Josephson array at offset charge 1/2 on the square lattice: moment bootstrap

On the infinite square lattice, each site has a phase θ and an integer charge n = −i∂/∂θ. A site has 4 neighbours. With ν = n − 1/2 and θ_ij = θ_i − θ_j,
H = ½ Σ ν_i² − ½ Σ_⟨ij⟩ cos θ_ij.
Bound the ground-state energy per site, e.

Bounds and proved ranges are rounded outwards (lower ends down, upper ends up). Gaps come from the rounded bounds.

A first lower bound is an uncertainty relation. Let C + iS = ½ Σ_j exp i(θ − θ_j) around a site, so that C² + S² ≤ 4. For A = ν − i(0.4)S, A†A ≥ 0 reads ν² ≥ 0.4C − 0.16S². A site's energy is at least ½ν² − ½C ≥ 0.08C² − 0.3C − 0.32, so e ≥ −0.60125. Using instead ν² ≥ 1/4 and C ≤ 2 gives −7/8.

Trial states give the upper bounds −0.340 from a mean-field product with ⟨n⟩ = 0.50 and |⟨exp iθ⟩| = 0.77; −0.350 from a product of clusters of 4 sites.

The bootstrap works with the moments of a large periodic lattice's ground state, which stays a ground state when averaged over the space group, complex conjugation, the global phase and (θ, ν) → (−θ, −ν). Let 1 be a neighbour of site 0, with a prime for another such neighbour, and average over the choices. Products are Weyl-ordered. Then
e = ½⟨ν²⟩ − ⟨cos(θ₀ − θ₁)⟩.
Minimizing this under constraints that the ground state obeys gives a lower bound. For any operators O, the matrix ⟨O†O′⟩ is positive (positivity), and ⟨[H, O]⟩ = 0 (stationarity). As no O can lower the energy, the matrix G(O, O′) = ½⟨O†[H, O′] + O′†[H, O]⟩ is positive too (stability). For example,
⟨[H, ν₀ exp i(θ₀ − θ₁)]⟩ = −1/4 − ¾⟨cos(θ₁ − θ₁′)⟩ − ⟨ν₀ν₁ cos(θ₀ − θ₁)⟩ + ⟨ν₀² cos(θ₀ − θ₁)⟩ + ¼⟨cos(2θ₀ − 2θ₁)⟩ + ¾⟨cos(2θ₀ − θ₁ − θ₁′)⟩ = 0
G(ν, ν) = ⟨cos(θ₀ − θ₁)⟩
G(exp(iθ), exp(iθ)) = 1/2
G(ν exp(iθ), ν exp(iθ)) = 1/8 + (3/2)⟨ν²⟩ + ⟨cos(θ₀ − θ₁)⟩
G(exp(iθ), ν exp(iθ)) = 1/4 + ⟨ν²⟩

The first rung is positivity for the operators 1, ν₀, and ν_j and exp ±iθ_0j for the 4 neighbours j of site 0. Later rungs add stationarity and stability, which grow with the moments in use, and these groups of operators (not counting any that the first rung has):
phases (25 operators): exp iθ within three steps
far (32 operators): ν and exp iθ_ij on bonds with an end within one step
two-step (28 operators): exp iθ_ik for two-step paths ijk that contain site 0
doubles (44 operators): exp 2iθ_ij on bonds at site 0, and exp ±i(θ_ji + θ_jk) for paths ijk that contain site 0
kicks (26 operators): exp iθ_i times 1, ν_i, ν_j or exp iθ_ij on the same bonds
currents (16 operators): ν_i exp ±iθ_ij there
integers: ⟨O†N(N − 1)O′⟩ is positive for phase factors O, as N = n₀ or n₀ + n_j is a whole number
Each dual certificate is checked in interval arithmetic. Its residual is controlled by a priori bounds from ⟨ν²⟩ ≤ 2.3, which holds because e is at most the energy of n = 0.

Each row keeps the earlier constraints. Where there was a choice, the first column shows the gap that each candidate would leave, and the best was taken. Gaps to −0.350 are relative to the best trial state's gain over the state n = 0, which is 1/8 + 0.350 = 0.475.
gap if added | added | moments | largest matrix | e ≥ | gap | seconds (other candidates excluded)
– | first rung | 10 | 14 | −0.509 | 33% | 0.01
phases 33%, far 29%, two-step 26%, doubles 21%, kicks 20%, currents 20%, integers 33%, stationarity 33%, stability 33% | kicks | 29 | 26 | −0.443 | 20% | 0.02
phases 16%, far 17%, two-step 18%, doubles 20%, currents 20%, integers 20%, stationarity 19%, stability 19% | phases | 55 | 46 | −0.428 | 16% | 0.05
far 16%, two-step 16%, doubles 16%, currents 16%, integers 16%, stationarity 16%, stability 16% | far | 80 | 46 | −0.427 | 16% | 0.07
two-step 16%, doubles 16%, currents 15%, integers 16%, stationarity 16%, stability 16% | currents | 94 | 62 | −0.421 | 15% | 0.08
two-step 14%, doubles 13%, integers 14%, stationarity 14%, stability 13% | stability | 241 | 62 | −0.411 | 13% | 0.3
two-step 13%, doubles 12%, integers 13%, stationarity 13% | doubles | 420 | 106 | −0.405 | 12% | 0.6
two-step 11%, integers 12%, stationarity 11% | two-step | 461 | 134 | −0.404 | 11% | 0.8
integers 11%, stationarity 11% | stationarity | 461 | 134 | −0.403 | 11% | 0.8
– | integers | 513 | 134 | −0.403 | 11% | 2
The last rung has 50 stationarity equations. Its gap is 13% without currents, 12% without stability, 12% without far, 12% without doubles and still 11% without any one of two-step, stationarity, integers, phases or kicks.

Some optimal moments of the first and last rungs follow. They are uncertified, and quantities at an optimum use their unrounded values. Extremizing a moment on the last rung, with the energy held below the best trial state's, proves a range for it. A dash marks a first-rung moment that isn't in e.
moment | first rung | last rung | proved range
⟨ν²⟩ | 0.36 | 0.52 | 0.43 to 0.64
⟨cos(θ₀ − θ₁)⟩ | 0.69 | 0.66 | 0.56 to 0.69
⟨ν₀ν₁⟩ | – | −0.09 | −0.15 to 0.01
⟨cos(2θ₀ − 2θ₁)⟩ | – | 0.20 | 0.09 to 0.24
At the last optimum, G(exp(iθ), ν exp(iθ))² ≤ G(exp(iθ), exp(iθ)) G(ν exp(iθ), ν exp(iθ)) reads 0.766² ≤ 0.500 × 1.56. In all, −0.403 ≤ e ≤ −0.350. Fitted to the last rung's moments, the operator A ≈ ν₀ − 0.41i Σ_j sin θ_0j + 0.052i Σ_j sin 2θ_0j has ⟨A†A⟩ = 0.021 before rounding, against 0.52 for its first term alone, so its square is a nearly tight constraint.

With kicks, phases, far, currents and stability added, at other Josephson couplings:
factor | e ≥ | trial state's e | ⟨ν²⟩
1/4 | −0.025 | 0.043 | 0.007 to 0.36
1/2 | −0.120 | −0.071 | 0.06 to 0.48
2 | −1.127 | −1.073 | 0.63 to 0.93
4 | −2.74 | −2.61 | 0.99 to 1.32